Ten impenetrable particles of unequal masses

Point particles of masses 3, 3, 3, 6, 3, 2, 6, 4, 3 and 6 keep that order in a hard box of length 1. H = −Σ(1/mᵢ)∂ᵢ², and ψ vanishes at every contact, so this is a billiard in a 10-simplex. Bound its ground energy E, in units of π².

Bounds are rounded outwards (lower ones down, upper ones up). Percentages come from the printed bounds.

Equal masses m are free fermions with E = 385/m, and adding mass lowers E, so 385/6 ≤ E ≤ 385/2.

Let s₀, …, s₁₀ be the gaps. Their product φ is positive, and its local energy Hφ/φ, whose minimum is a lower bound (Barta), is 2/(3s₀s₁) + 2/(3s₁s₂) + 2/(3s₂s₃) + 1/(3s₃s₄) + 2/(3s₄s₅) + 1/(s₅s₆) + 1/(3s₆s₇) + 1/(2s₇s₈) + 2/(3s₈s₉) + 1/(3s₉s₁₀). Apply AM–GM with the weights (8, 5, 7, 4, 6, 8, 4, 6, 6, 6)/60. The resulting monomial is least at s = (8, 13, 12, 11, 10, 14, 12, 10, 12, 12, 6)/120, so π²E ≥ 8×60³/(6⁶·8⁸·10²⁰·11¹¹·12⁴⁸·13¹³·14¹⁴·15⁵·16⁸·18¹²·21⁷·24²²·36⁶)^(1/60), or E ≥ 66.53.

Dropping the kinetic energy of every (k + 1)-th particle turns it into a wall that may stand anywhere. A block between walls costs e/length², and by Hölder the blocks together cost at least (Σ∛e)³. Unequal blocks are triangles and tetrahedra, certified by finite elements. Their e and all cube roots are rounded down.

k | frozen particles | blocks' masses and e | cost
1 | 1, 3, 5, 7, 9 | (3) 1/3; (6) 1/6; (2) 1/2; (4) 1/4; (6) 1/6 | (0.693 + 0.550 + 0.793 + 0.629 + 0.550)³ ≥ 33.23
1 | 2, 4, 6, 8, 10 | (3) 1/3; (3) 1/3; (3) 1/3; (6) 1/6; (3) 1/3 | (0.693 + 0.693 + 0.693 + 0.550 + 0.693)³ ≥ 36.66
2 | 1, 4, 7, 10 | (3, 3) 5/3; (3, 2) 2.062; (4, 3) 1.450 | (1.185 + 1.272 + 1.131)³ ≥ 46.19
2 | 2, 5, 8 | (3) 1/3; (3, 6) 1.214; (2, 6) 1.555; (3, 6) 1.214 | (0.693 + 1.066 + 1.158 + 1.066)³ ≥ 63.18
2 | 3, 6, 9 | (3, 3) 5/3; (6, 3) 1.214; (6, 4) 1.031; (6) 1/6 | (1.185 + 1.066 + 1.010 + 0.550)³ ≥ 55.34
3 | 1, 5, 9 | (3, 3, 6) 3.752; (2, 6, 4) 4.173; (6) 1/6 | (1.553 + 1.609 + 0.550)³ ≥ 51.14
3 | 2, 6, 10 | (3) 1/3; (3, 6, 3) 3.907; (6, 4, 3) 3.419 | (0.693 + 1.575 + 1.506)³ ≥ 53.75
3 | 3, 7 | (3, 3) 5/3; (6, 3, 2) 4.415; (4, 3, 6) 3.381 | (1.185 + 1.640 + 1.500)³ ≥ 80.90
3 | 4, 8 | (3, 3, 3) 14/3; (3, 2, 6) 4.358; (3, 6) 1.214 | (1.671 + 1.633 + 1.066)³ ≥ 83.45

Each particle moves in k of its k + 1 rows, so E ≥ 33.23 + 36.66 ≥ 69.89, E ≥ (46.19 + 63.18 + 55.34)/2 ≥ 82.35 and E ≥ (51.14 + 53.75 + 80.90 + 83.45)/3 ≥ 89.74. From above, try Πsᵃ, with a power a for each gap.

gap | adjacent Σ1/m | a | Σ(1/m)/(2a − 1) | mean s
s₀ | 1/3 | 5/4 | 2/9 | 3.5/42.5 = 0.082
s₁ | 1/3 + 1/3 = 2/3 | 3/2 | 1/3 | 4/42.5 = 0.094
s₂ | 1/3 + 1/3 = 2/3 | 3/2 | 1/3 | 4/42.5 = 0.094
s₃ | 1/3 + 1/6 = 1/2 | 3/2 | 1/4 | 4/42.5 = 0.094
s₄ | 1/6 + 1/3 = 1/2 | 3/2 | 1/4 | 4/42.5 = 0.094
s₅ | 1/3 + 1/2 = 5/6 | 7/4 | 1/3 | 4.5/42.5 = 0.106
s₆ | 1/2 + 1/6 = 2/3 | 3/2 | 1/3 | 4/42.5 = 0.094
s₇ | 1/6 + 1/4 = 5/12 | 5/4 | 5/18 | 3.5/42.5 = 0.082
s₈ | 1/4 + 1/3 = 7/12 | 3/2 | 7/24 | 4/42.5 = 0.094
s₉ | 1/3 + 1/6 = 1/2 | 3/2 | 1/4 | 4/42.5 = 0.094
s₁₀ | 1/6 | 1 | 1/6 | 3/42.5 = 0.071

With Σ(2a + 1) = 42.5 and the fourth column's sum, Dirichlet's integral gives π²E ≤ 41.5×40.5×(73/24)/4. A polynomial factor improves on it:

degree | terms | E ≤ | excess over 89.74 | time
0 | 1 | 129.5 | 44% | 8 ms
1 | 11 | 128.5 | 43% | 9 ms
2 | 66 | 118.9 | 32% | 20 ms
3 | 286 | 116.6 | 30% | 0.2 s

So 89.74 ≤ E ≤ 116.6, where the lower bound is that of k = 3. The last trial state has the mean gaps (0.079, 0.099, 0.099, 0.091, 0.091, 0.108, 0.099, 0.085, 0.095, 0.090, 0.064).